The ¹I terms of g¹² with Coulomb repulsion on a sphere: a test of Hund's first rule by pair counting

Twelve electrons occupy the 18 states of one l = 4 shell, without spin–orbit coupling. With n_λ the number of pairs of orbital angular momentum λ,
H = 100 n₀ + 17 n₁ + 20 n₂ − 7 n₃ − n₄ − 17 n₅ − 6 n₆ − 18 n₇ + 20 n₈,
scaled and rounded from Coulomb repulsion on a sphere's surface, less its monopole part. Bound E, the lowest of the 21 ¹I terms, and compare it with the term that Hund's rules pick.

Bounds are rounded outwards (lower ones down, upper ones up), the certificate's collected terms down, and the distance to Hund's term up. Gaps and percentages come from the printed numbers.

Hund's term ⁷M occurs once and contains the determinant with m = 4, …, −4 up and m = 4, 3, 2 down. That has n₀ = 1/3, n₁ = 4, n₂ = 5/3, n₃ = 28/3, n₄ = 3, n₅ = 599/39, n₆ = 13/3, n₇ = 290/13 and n₈ = 17/3, so E(⁷M) ≈ −508.97.

Minimizing ⟨H⟩ over mean n_λ ≥ 0, under conditions that every state obeys, bounds E from below. Of the 66 pairs, spin 0 makes Y = n₁ + n₃ + n₅ + n₇ = S(S + 1)/2 + 3·12·10/8 = 45 triplets. L = 6 fixes X = 2 n₁ + 6 n₂ + 12 n₃ + 20 n₄ + 30 n₅ + 42 n₆ + 56 n₇ + 72 n₈ at 42 + 12·10·20 = 2442. So E ≥ −899.1, at n₅ = 480/13, n₆ = 21 and n₇ = 105/13. The squares of the charge and spin multipoles of rank k ≤ 8 can't be negative: G_k = 12 + 2 Σ R_k n_λ ≥ 0 and G′_k = 36 + 2 (Σ_(λ odd) − 3 Σ_(λ even)) R_k n_λ ≥ 0, with the 6j symbol R_k = 9(−1)^λ{4 4 λ; 4 4 k}. The six holes form pairs too. In a channel of w = 2λ + 1 (singlet) or 3(2λ + 1) (triplet) states, reordering the operators counts h_λ = n_λ + w(1 − 2·12/18) ≥ 0 of them, so n₀ ≥ 1/3, n₁ ≥ 3, n₂ ≥ 5/3, n₃ ≥ 7, n₄ ≥ 3, n₅ ≥ 11, n₆ ≥ 13/3, n₇ ≥ 15 and n₈ ≥ 17/3. With v particles unpaired (the seniority), the quasi-spin Casimir gives n₀ = (12 − v)(8 − v)/36. The levels divide into 1 with v = 2, 5 with v = 4 and 15 with v = 6, so n₀ ≤ 5/3.

Each step imposes the violated condition that raises the bound most. Only the closest runners-up are named, and bounds come from the unrounded minima.
1. G₂ = 12 + (1540 n₀ + 1309 n₁ + 883 n₂ + 334 n₃ − 230 n₄ − 665 n₅ − 791 n₆ − 392 n₇ + 784 n₈)/770 is −45.6 there. Imposing G₂ ≥ 0 gives E ≥ −615.5, at n₃ ≈ 14.48, n₄ ≈ 18.32, n₇ ≈ 30.52 and n₈ ≈ 2.68. In its place, n₈ ≥ 17/3 would give −745.3, G′₆ (which was −22) would give −796.1 and n₁ ≥ 3 would give −800.4.
2. G₄ = 12 + (2002 n₀ + 1001 n₁ − 299 n₂ − 949 n₃ − 467 n₄ + 581 n₅ + 721 n₆ − 784 n₇ + 196 n₈)/1001 is −33.7 there. Imposing G₄ ≥ 0 gives E ≥ −493.0, at n₁ = 6.505, n₃ = 378/25, n₆ ≈ 19.12, n₇ = 187/8 and n₈ = 1.885. In its place, n₅ ≥ 11 would give −535.8, n₈ ≥ 17/3 would give −557.7 and G′₇ (which was −22) would give −560.1.
3. Imposing n₀ ≥ 1/3 gives E ≥ −472.5, at n₀ = 1/3, n₁ ≈ 6.22, n₃ = 828/55, n₆ ≈ 18.93, n₇ ≈ 23.73 and n₈ ≈ 1.73. In its place, n₅ ≥ 11 would give −480.0.
4. Imposing n₅ ≥ 11 gives E ≥ −459.4, at n₀ = 1/3, n₁ ≈ 0.0869, n₃ ≈ 20.25, n₅ = 11, n₆ = 717/56, n₇ ≈ 13.66 and n₈ ≈ 7.86. In its place, n₈ ≥ 17/3 would give −464.1.
5. Imposing n₂ ≥ 5/3 gives E ≥ −456.8, at n₀ = 1/3, n₁ ≈ 0.498, n₂ = 5/3, n₃ ≈ 17.68, n₅ = 11, n₆ ≈ 12.17, n₇ ≈ 15.82 and n₈ ≈ 6.83. In its place, n₁ ≥ 3 would give −458.1.
6. Imposing n₁ ≥ 3 gives E ≥ −455.6, at n₀ = 1/3, n₁ = 3, n₂ = 5/3, n₃ ≈ 10.92, n₄ ≈ 5.36, n₅ = 11, n₆ ≈ 8.30, n₇ ≈ 20.08 and n₈ ≈ 5.34. In its place, G′₄ (which was −17) would give −455.9.
7. Imposing n₈ ≥ 17/3 gives E ≥ −453.5, at n₀ = 1/3, n₁ = 3, n₂ = 5/3, n₃ ≈ 9.42, n₄ = 85/12, n₅ ≈ 12.45, n₆ = 25/4, n₇ ≈ 20.13 and n₈ = 17/3.
Now all 25 hold. For a certificate, subtract the conditions with rounded multipliers, collect terms, and give all 66 pairs the lowest coefficient:
H ≥ H − 10.78 G₂ − 2.963 G₄ − 68.31 h₀ − 4.498 h₂ − 4.276 h₁ − 6.404 h₈ + 12.71 (Y − 45) + 0.03008 (X − 2442)
≥ −730.938 + 4.204 n₀ + 4.205 n₁ + 4.205 n₂ + 4.204 n₃ + 4.203 n₄ + 4.202 n₅ + 4.203 n₆ + 4.203 n₇ + 4.205 n₈
≥ −730.938 + 66·4.202 ≥ −453.7. The unrounded certificate, which isn't printed, proves the stronger −453.5.

The best ¹I vector in 291 determinants, with n_λ ≈ 0.36, 3.82, 2.11, 8.92, 4.99, 13.33, 7.32, 18.93, 6.21, gives E ≤ −410.9. Its excess of 42.8 over −453.7 comes from the certificate's terms (multiplier times value in the unrounded state), led by 10.78·1.68 for G₂ (42%), 2.963·4.54 for G₄ (31%), 4.276·0.821 for h₁ (8%), 6.404·0.548 for h₈ (8%) and 4.498·0.447 for h₂ (5%). The linear program (4 ms) leaves a gap of 43% of 98.1, that vector's distance to ⁷M. For O cubic in the fermion operators, O†O + OO† ≥ 0 has no three-body part. These T1 and T2 conditions (0.1 s) raise the bound to −432.1 (gap 22%).
So 76.8 ≤ E − E(⁷M) ≤ 98.1, with the lower bound from the run with T1 and T2, whose own certificate isn't printed. The ¹I terms obey Hund's first rule, as is proved from step 2 on.

Lower and upper bounds on the lowest term of each of these types, measured from ⁷M:
term | how many | linear program | + T1, T2 | at most
¹D | 13 | 56.4 | 80.7 | 109.0
¹F | 11 | 56.3 | 80.0 | 94.0
¹G | 19 | 56.0 | 79.1 | 96.2
¹H | 13 | 55.7 | 78.0 | 107.7
¹I | 21 | 55.4 | 76.8 | 98.1
¹K | 14 | 54.9 | 75.6 | 104.2
¹L | 17 | 54.4 | 75.4 | 98.2
¹M | 12 | 54.3 | 75.6 | 100.2
¹N | 13 | 54.7 | 76.0 | 97.8